Density-matrix bounds for CH₂N₂O₂ (SMILES C=N[N+](=O)[O-]) as it twists about C–N1, (6e, 5o)

The model geometry is Cs, with these bond lengths in Å: C–N1 1.25; N1–N2 1.38; N2–O1, N2–O2 1.20; C–H1 1.09; C–H2 1.08. Angles: N2–N1–C 127°, O1–N2–N1 116°, H1–C–N1 124°, H2–C–N1 118°. Dihedrals: O1–N2–N1–C −93°, N2–N1–C–H1 0°, H2–C–N1–N2 180°. From there the two halves turn rigidly about C–N1, until the dihedral H1–C–N1–N2 is θ = 0°, 20°, 40°, 55°, 70°, 80° and 90°. At each point H is the Coulomb Hamiltonian of 6 electrons in the 5 natural orbitals of a singlet CASSCF/6-31G solution, with 16 inner orbitals kept full. This finite model is defined by its integrals in double precision, and its lower bounds say nothing about the continuum.

Orbitals at 0° (main atomic weights):
1: π(N–O); N2 2p 56%, O 2p 42%
2: π(C–N1); N1 2p 56%, C 2p 43%
3: nonbonding; O 2p 100%
4: π*(N–O); O 2p 56%, N2 2p 39%
5: π*(C–N1); C 2p 57%, N1 2p 42%

E(θ) is H's lowest singlet eigenvalue, in millihartree (mEh) from −297.280 hartree. The correlation energy will mean its depth below the restricted Hartree–Fock solution of H that is reached from Φ, the closed-shell determinant of these orbitals with most weight in that state. How do the lower bounds hold up along this path, and do MP2 or coupled cluster fall below them?

Energy bounds are rounded outwards (lower ones down, upper ones up), and MP2, CCSD and CCSD(T) energies towards E. The bounds' gaps, and the percentages that follow, come from the printed numbers, and are rounded up where marked ≤.

⟨H⟩ is linear in the one- and two-electron density matrices (the moments), so its minimum under conditions that every state obeys is a lower bound, here certified in interval arithmetic. The minimizing moments are called the optimum. With annihilators a, occupations n = a†a and their total N, ⟨B†B⟩ ≥ 0 for any linear combination B of monomials aa (D), a†a† (Q) or a†a (G). For aaa (T1) or a†aa (T2), the three-electron terms cancel in ⟨B†B + BB†⟩ ≥ 0. The moments are spin-invariant, and obey the sum rules ⟨X(N − 6)⟩ = ⟨XS_z⟩ = 0 for X = 1 or a†a.

Full CI gives the trial state Ψ, which is numerically exact, so the gaps below are the lower bounds' own slack.
θ | natural occupations | weight of Φ | correlation energy | E ≤
0° | 1.99 1.91 1.88 0.14 0.09 | 0.89 | 92.7 | −96.268
20° | 1.99 1.90 1.88 0.14 0.10 | 0.89 | 93.4 | −89.681
40° | 1.99 1.89 1.87 0.14 0.11 | 0.88 | 95.7 | −70.655
55° | 1.99 1.88 1.87 0.15 0.12 | 0.87 | 98.3 | −49.836
70° | 1.99 1.87 1.86 0.15 0.13 | 0.86 | 101 | −26.456
80° | 1.99 1.87 1.85 0.16 0.12 | 0.86 | 102 | −12.684
90° | 1.99 1.88 1.85 0.17 0.12 | 0.86 | 102 | −6.078

Lower bounds, with each gap as a share of the correlation energy:
θ | DQ | DQG | DQG+T1 | DQG+T1+T2
0° | −116.3 (22%) | −96.537 (0.29%) | −96.373 (0.11%) | −96.274 (0.0065%)
20° | −109.59 (21%) | −89.984 (0.32%) | −89.789 (0.12%) | −89.687 (0.0064%)
40° | −90.03 (20%) | −71.064 (0.43%) | −70.770 (0.12%) | −70.658 (0.0031%)
55° | −68.47 (19%) | −50.413 (0.59%) | −49.962 (0.13%) | −49.838 (≤ 0.0021%)
70° | −44.28 (18%) | −27.378 (0.91%) | −26.602 (0.14%) | −26.458 (≤ 0.0020%)
80° | −30.55 (18%) | −14.027 (1.3%) | −12.857 (0.17%) | −12.686 (≤ 0.0020%)
90° | −24.65 (18%) | −7.769 (1.7%) | −6.270 (0.19%) | −6.080 (≤ 0.0020%)
mean seconds | 0.02 | 0.04 | 0.06 | 0.3

Next is the DQG optimum, uncertified. An eigenvalue is the least value of a condition's mean square over B with coefficients of norm 1 (– if above −10⁻⁵).
θ | DQG gap | largest difference from Ψ's occupations | T1 eigenvalue | T2 eigenvalue | gap closed by T1
0° | 0.269 | 0.0015 | −0.0015 | −0.0070 | 61%
20° | 0.303 | 0.0018 | −0.0026 | −0.0093 | 64%
40° | 0.409 | 0.0024 | −0.0037 | −0.011 | 72%
55° | 0.577 | 0.0027 | −0.0043 | −0.013 | 78%
70° | 0.922 | 0.0031 | −0.0054 | −0.017 | 84%
80° | 1.343 | 0.0043 | −0.0063 | −0.021 | 87%
90° | 1.691 | 0.0056 | −0.0061 | −0.021 | 89%

At 0°, Ψ has the leading weights |22200⟩ 0.888, |22020⟩ 0.059, |20202⟩ 0.043 (digits are occupations of that point's natural orbitals, in order). The DQG optimum violates T2, for example on orbitals 2 [π(C–N1)], 4 [π*(N–O)] and 5 [π*(C–N1)]. For B = a†₄↓a₅↑a₂↑ (braces are anticommutators), {B†, B} = n₂↑(1−n₄↓)n₅↑ + (1−n₂↑)n₄↓(1−n₅↑) = n₄↓ − n₂↑n₄↓ + n₂↑n₅↑ − n₄↓n₅↑ has the rounded mean 0.0000 in Ψ, but −0.0008 in that optimum. Alone, this inequality gives E ≥ −96.460, closing 29% of the gap.

That optimum also violates T1, for example on orbitals 1 [π(N–O)], 3 [nonbonding] and 4 [π*(N–O)]. Take B₁ = a₃↓a₃↑a₁↑ and B₂ = a₄↓a₄↑a₁↑.
rounded mean of | Ψ | DQG
{B₁†, B₁} = n₁↑n₃↑n₃↓ + (1−n₁↑)(1−n₃↑)(1−n₃↓) = 1 − n₁↑ − n₃↑ − n₃↓ + n₁↑n₃↑ + n₁↑n₃↓ + n₃↑n₃↓ | 0.9315 | 0.9317
{B₂†, B₂} = n₁↑n₄↑n₄↓ + (1−n₁↑)(1−n₄↑)(1−n₄↓) | 0.0617 | 0.0605
{B₁†, B₂} = [n₁↑ + (1−n₁↑)]a†₃↑a†₃↓a₄↓a₄↑ = a†₃↑a†₃↓a₄↓a₄↑ | −0.2395 | −0.2396
In the last column the cross term's size exceeds the Cauchy–Schwarz limit √(0.9317×0.0605) = 0.2374. For B = B₁ + 4B₂, ⟨B†B + BB†⟩ = 0.9317 + 16×0.0605 − 8×0.2396 = −0.0171, against 0.0027 in Ψ. Alone, this 2×2 block gives E ≥ −96.468, closing 26% of the gap.

At 90°, where the DQG gap is largest in mEh, Ψ has the leading weights |22200⟩ 0.864, |22020⟩ 0.068, |20202⟩ 0.048. The DQG optimum violates T2, for example on orbitals 2 [π(C–N1)], 4 [π*(N–O)] and 5 [π*(C–N1)]. Take B₁ = a†₄↓a₅↑a₂↑ and B₂ = a†₂↓a₅↑a₂↑.
rounded mean of | Ψ | DQG
{B₁†, B₁} = n₂↑(1−n₄↓)n₅↑ + (1−n₂↑)n₄↓(1−n₅↑) = n₄↓ − n₂↑n₄↓ + n₂↑n₅↑ − n₄↓n₅↑ | 0.0006 | 0.0016
{B₂†, B₂} = n₂↑(1−n₂↓)n₅↑ + (1−n₂↑)n₂↓(1−n₅↑) | 0.0004 | 0.0003
{B₁†, B₂} = −[n₂↑n₅↑ − (1−n₂↑)(1−n₅↑)]a†₂↓a₄↓ = (1 − n₂↑ − n₅↑)a†₂↓a₄↓ | −0.0001 | 0.0046
In the last column the cross term's size exceeds the Cauchy–Schwarz limit √(0.0016×0.0003) = 0.0007. For B = B₁ − B₂, ⟨B†B + BB†⟩ = 0.0016 + 0.0003 − 2×0.0046 = −0.0073, against 0.0012 in Ψ. Alone, this 2×2 block gives E ≥ −7.419, closing 21% of the gap.

That optimum also violates T1, for example on orbitals 2 [π(C–N1)], 3 [nonbonding], 4 [π*(N–O)] and 5 [π*(C–N1)]. Take B₁ = a₅↓a₄↑a₃↑ and B₂ = a₅↑a₃↑a₂↓.
rounded mean of | Ψ | DQG
{B₁†, B₁} = n₃↑n₄↑n₅↓ + (1−n₃↑)(1−n₄↑)(1−n₅↓) = 1 − n₃↑ − n₄↑ − n₅↓ + n₃↑n₄↑ + n₃↑n₅↓ + n₄↑n₅↓ | 0.0053 | 0.0037
{B₂†, B₂} = n₂↓n₃↑n₅↑ + (1−n₂↓)(1−n₃↑)(1−n₅↑) | 0.0005 | 0.0004
{B₁†, B₂} = −[n₃↑ + (1−n₃↑)]a†₄↑a†₅↓a₅↑a₂↓ = −a†₄↑a†₅↓a₅↑a₂↓ | 0.0000 | −0.0030
In the last column the cross term's size exceeds the Cauchy–Schwarz limit √(0.0037×0.0004) = 0.0012. For B = B₁ + B₂, ⟨B†B + BB†⟩ = 0.0037 + 0.0004 − 2×0.0030 = −0.0019, against 0.0058 in Ψ. Alone, this 2×2 block gives E ≥ −7.663, closing 6.3% of the gap.

MP2, CCSD (iterated from the CISD amplitudes) and CCSD(T) are floating-point values for the same H, on the restricted Hartree–Fock solution that Φ relaxes to.
θ | HOMO–LUMO gap (hartree) | MP2 | CCSD | CCSD(T)
0° | 0.58 | −59.6 | −96.06 | −96.221
20° | 0.58 | −52.5 | −89.46 | −89.631
40° | 0.57 | −31.8 | −70.40 | −70.595
55° | 0.55 | −9.0 | −49.51 | −49.760
70° | 0.53 | 16.4 | −25.98 | −26.340
80° | 0.51 | 30.5 | −12.00 | −12.510
90° | 0.51 | 36.5 | −5.24 | −5.86
All the values shown lie above the upper bounds, and so above E.

One point's lower bound and another's upper bound enclose E(90°) − E(0°), which the trial energies put at 90.19.
conditions | at least | at most | width over that
DQG | −7.769 − (−96.268) = 88.499 | −6.078 − (−96.537) = 90.459 | 2.2%
DQG+T1 | −6.270 − (−96.268) = 89.998 | −6.078 − (−96.373) = 90.295 | 0.33%
DQG+T1+T2 | −6.080 − (−96.268) = 90.188 | −6.078 − (−96.274) = 90.196 | 0.0089%
DQG proves that 0° is the lowest of these points in this orbital space, whereas DQ cannot rule out 20°.